Intermediate Hamiltonians for a hypernuclear Woods–Saxon well

In the continuum in three dimensions, H = −18∇² + V(r), in MeV and fm, with V(r) = −28/(1 + e^((r − 3.75)/0.625)). Bound the lowest level E with ℓ = 0 and with ℓ = 1, by splitting off a solvable Coulomb Hamiltonian H₀ and projecting the rest on N functions. Errors, in brackets, are relative to the binding energy.

Bounds are rounded outwards (lower ones down, upper ones up), and the Sturmians' κ and Z in the safe direction. Errors come from the printed numbers.

Write H = H₀ + W with W > 0. By Cauchy–Schwarz, W ≥ Σ|i⟩(B⁻¹)ᵢⱼ⟨j| for any N functions, where Bᵢⱼ = ⟨i|1/W|j⟩. Bazley takes H₀'s lowest eigenstates, so the levels are bounded below by those of an N×N matrix, but capped at the first level of H₀ that is left out. Ritz's upper bound uses ⟨i|W|j⟩ in place of B⁻¹. Integrals and eigenvalues are enclosed in interval arithmetic, and errors are measured from the middle of a validated node count's interval. The tables give that matrix's lowest eigenvalue, the cap, and the resulting bounds.

For ℓ = 0, −17.05163 < E < −17.05162, and the next level is between −0.6599 and −0.6598. The base potential −69/r leaves W = 69/r − 28/(1 + e^(1.6r − 6)). H₀'s levels begin −529/8, −529/32 and −529/72, and its first two reduced radial functions are r e^(−23r/12) and (1 − 23r/24)r e^(−23r/24). In the first, ⟨1/W⟩ ≈ 0.0236420, whose inverse 42.2976 replaces ⟨W⟩ ≈ 104.585. For N = 2, with normalized functions, B ≈ [[0.02364201, −0.03293108], [−0.03293108, 0.2817924]] and B⁻¹ ≈ [[50.5214, 5.90408], [5.90408, 4.23868]].
N | matrix's lowest | cap | lower | Ritz | lower, next level
1 | −23.83 | −529/32 | −23.9 (40%) | 38.5 (326%) | −16.6 (2420%)
2 | −20.08 | −529/72 | −20.1 (18%) | −15.6 (8.5%) | −7.82 (1090%)
3 | −19.38 | −529/128 | −19.4 (14%) | −16.21 (4.9%) | −7.81 (1080%)
4 | −19.13 | −2.645 | −19.2 (13%) | −16.35 (4.1%) | −7.79 (1080%)
6 | −18.94 | −529/392 | −19.0 (11%) | −16.44 (3.6%) | −7.75 (1070%)

The deeper base −240/r, tuned for N = 6, has the levels −800, −200 and −800/9. In its lowest state, ⟨1/W⟩ ≈ 0.000971658, whose inverse 1029.17 replaces ⟨W⟩ ≈ 1572.10. For N = 2, with normalized functions, B ≈ [[0.000971658, −0.000384581], [−0.000384581, 0.00427078]] and B⁻¹ ≈ [[1067.21, 96.1012], [96.1012, 242.803]].
N | matrix's lowest | cap | lower | Ritz | lower, next level
1 | 229.2 | −200 | −200 (1070%) | 773 (4630%) | −200 (30200%)
2 | 7.27 | −800/9 | −88.9 (421%) | 22.5 (232%) | −88.9 (13400%)
3 | −15.82 | −50 | −50.0 (193%) | −13.9 (18%) | −50.0 (7480%)
4 | −17.158 | −32 | −32.0 (88%) | −16.86 (1.1%) | −32.0 (4750%)
6 | −17.173 | −800/49 | −17.18 (0.75%) | −16.95 (0.60%) | −16.4 (2390%)
The cap sets the lower bound on E at N = 1, 2, 3 and 4.

Bound Coulomb states are not complete, but the Sturmians Sₙ, which are r e^(−κr) times Laguerre polynomials orthonormal in the weight 1/r, are. With a base −Z/r, they make H₀ + 18κ² diagonal, with entries 36κ(n + 1) − Z for n = 0, 1, …. Projecting W on Sₙ/r then proves E ≥ −18κ² if that diagonal plus B⁻¹ is positive, and no omitted entry is negative. Any Z ≥ 65 keeps W positive, and Z is taken about as large as the omitted entries allow. The Ritz column uses its own κ, at which −18κ² is its result. For N = 1, κ = 1.004 and Z = 72.2 give the entries −36.056 and 0.088, and B⁻¹ ≈ 36.0996 lifts the first to 0.044. For N = 2, κ = 0.9812 and Z = 105 give the entries −69.6768, −34.3536 and 0.9696. Then B ≈ [[0.01347332, −0.003263043], [−0.003263043, 0.01699028]], and the sum [[8.16456, 14.9497], [14.9497, 27.3747]] has determinant 0.0089.
N | κ | Z | lower | Sturmian Ritz | time
1 | 1.004 | 72.2 | −18.2 (6.7%) | −12.5 (27%) | 0.1 s
2 | 0.9812 | 105 | −17.33 (1.6%) | −16.62 (2.5%) | 0.4 s
3 | 0.9749 | 140 | −17.108 (0.33%) | −16.65 (2.4%) | 0.4 s
4 | 0.97385 | 175 | −17.071 (0.11%) | −16.967 (0.50%) | 0.7 s
6 | 0.973385 | 245 | −17.0547 (0.018%) | −17.025 (0.16%) | 1.2 s
From below, three Sturmians beat the best result with six bound states.

For ℓ = 1, −8.4519 < E < −8.4518. With the base −69/r, H₀'s levels begin −529/32, −529/72 and −529/128, and its first two reduced radial functions are r²e^(−23r/24) and (1 − 23r/72)r²e^(−23r/36). In the first, ⟨1/W⟩ ≈ 0.239066, whose inverse 4.18295 replaces ⟨W⟩ ≈ 11.3537. For N = 2, with normalized functions, B ≈ [[0.2390657, 0.002583088], [0.002583088, 0.1128598]] and B⁻¹ ≈ [[4.18399, −0.0957613], [−0.0957613, 8.86274]].
N | matrix's lowest | cap | lower | Ritz
1 | −12.348 | −529/72 | −12.35 (46%) | −5.17 (39%)
2 | −12.348 | −529/128 | −12.35 (46%) | −5.89 (30%)
3 | −12.343 | −2.645 | −12.35 (46%) | −6.10 (28%)
4 | −12.337 | −529/288 | −12.34 (46%) | −6.20 (27%)
6 | −12.328 | −529/512 | −12.33 (46%) | −6.30 (25%)

The deeper base −190/r, tuned for N = 6, has the levels −9025/72, −9025/162 and −9025/288. In its lowest state, ⟨1/W⟩ ≈ 0.00598946, whose inverse 166.960 replaces ⟨W⟩ ≈ 223.102. For N = 2, with normalized functions, B ≈ [[0.005989459, −0.002658771], [−0.002658771, 0.01767996]] and B⁻¹ ≈ [[178.903, 26.9040], [26.9040, 60.6071]].
N | matrix's lowest | cap | lower | Ritz
1 | 41.61 | −9025/162 | −55.8 (560%) | 98 (1260%)
2 | −7.047 | −9025/288 | −31.4 (272%) | −4.39 (48%)
3 | −8.4647 | −361/18 | −20.1 (138%) | −8.04 (4.9%)
4 | −8.4925 | −9025/648 | −13.93 (65%) | −8.19 (3.1%)
6 | −8.5009 | −9025/1152 | −8.501 (0.58%) | −8.30 (1.8%)
The cap sets the lower bound on E at N = 1, 2, 3 and 4.

With Sturmians, the entries are 36κ(n + 2) − Z. For N = 1, κ = 0.74 and Z = 79 give the entries −25.72 and 0.92, and B⁻¹ ≈ 25.7223 lifts the first to 0.0023. For N = 2, κ = 0.703 and Z = 100 give the entries −49.384, −24.076 and 1.232. Then B ≈ [[0.020186521, 0.0010994039], [0.0010994039, 0.013525628]], and the sum [[0.374279, −4.04450], [−4.04450, 50.1865]] has determinant 2.4.
N | κ | Z | lower | Sturmian Ritz | time
1 | 0.74 | 79 | −9.86 (17%) | −6.18 (27%) | 0.2 s
2 | 0.703 | 100 | −8.90 (5.3%) | −7.39 (13%) | 0.4 s
3 | 0.6906 | 124 | −8.59 (1.6%) | −7.69 (9.0%) | 0.6 s
4 | 0.688 | 148 | −8.521 (0.82%) | −8.26 (2.3%) | 0.9 s
6 | 0.68595 | 197 | −8.470 (0.21%) | −8.357 (1.1%) | 1 s
From below, six Sturmians beat the best result with six bound states.